An expectation value from energy bounds for a quartic single well

A particle on the line has H = −d²/dx² + V with V = x⁴ − x³/4 + x (ħ²/2m = 1). E₀ is its lowest energy. Enclose ⟨x⟩₀, the average in the eigenstate of energy E₀.

Bounds are rounded outwards (lower ones down, upper ones up). Gaps and percentages come from the rounded numbers as printed.

If H + λO ≥ e, then E₀ + λ⟨O⟩₀ ≥ e. With an upper bound on E₀, each sign of λ bounds ⟨O⟩₀ from one side. Here O = x. Take ψ = (1 + 3x/8)φ with φ = e^(−5(x + 1/2)²/8), so that ψ′/φ = −15x²/32 − 95x/64 − 1/4. Averaging over the normalized φ², x is Gaussian with mean −1/2 and variance 2/5, so ⟨x⟩ = −1/2, ⟨x²⟩ = 13/20, ⟨x³⟩ = −29/40, ⟨x⁴⟩ = 457/400, ⟨x⁵⟩ = −277/160 and ⟨x⁶⟩ = 5041/1600. Then
  norm = ⟨9x²/64 + 3x/4 + 1⟩ = 117/1280 − 3/8 + 1 = 917/1280
  kinetic = ⟨225x⁴/1024 + 1425x³/1024 + 9985x²/4096 + 95x/128 + 1/16⟩ = 4113/16384 − 8265/8192 + 25961/16384 − 95/256 + 1/16 = 1061/2048
  potential = ⟨9x⁶/64 + 183x⁵/256 + 13x⁴/16 − 7x³/64 + 3x²/4 + x⟩ = 45369/102400 − 50691/40960 + 5941/6400 + 203/2560 + 39/80 − 1/2 = 1643/8192
and E₀ ≤ (1061/2048 + 1643/8192)/(917/1280) = 4205/4192 < 1.004. That decimal is used below.

For real W(x), integrating ‖ψ′ + Wψ‖² by parts gives H = A†A + U, with A = d/dx + W and U = V + W′ − W². As A†A ≥ 0, H ≥ inf U, and a number lies under U if the difference can be written with no negative term.

With λ = 2, V becomes x⁴ − x³/4 + 3x. For W = −3x²/4 + 4x/5 + 17/20,
  W′ = 4/5 − 3x/2 and W² = 9x⁴/16 − 6x³/5 − 127x²/200 + 34x/25 + 289/400
  U = 7x⁴/16 + 19x³/20 + 127x²/200 + 7x/50 + 31/400
  U − 1/20 = (x + 1)²[(7/16)(x + 3/35)² + 61/2800] + (9/400)(x + 1/3)² ≥ 0
so H + 2O ≥ 1/20 = 0.05. Hence ⟨O⟩₀ ≥ (1/20 − 1.004)/2 = −477/1000 = −0.477.

With λ = −2, V becomes x⁴ − x³/4 − x. For W = 3x²/8 + 7x/8 − 3/8,
  W′ = 3x/4 + 7/8 and W² = 9x⁴/64 + 21x³/32 + 31x²/64 − 21x/32 + 9/64
  U = 55x⁴/64 − 29x³/32 − 31x²/64 + 13x/32 + 47/64
  U − 14/25 = (55/64)(x² − 29x/55 − 9/20)² + (1/576)(x − 9/20)² + 3067x²/63360 ≥ 0
so H − 2O ≥ 14/25 = 0.56. Hence ⟨O⟩₀ ≤ (14/25 − 1.004)/(−2) = 111/500 = 0.222.

So −0.477 ≤ ⟨x⟩₀ ≤ 0.222, a gap of 119% of the observable's standard deviation (0.588). Numerically (uncertified) ⟨x⟩₀ ≈ −0.1949. On the same scale the lower bound misses it by 48%, and the upper by 71%.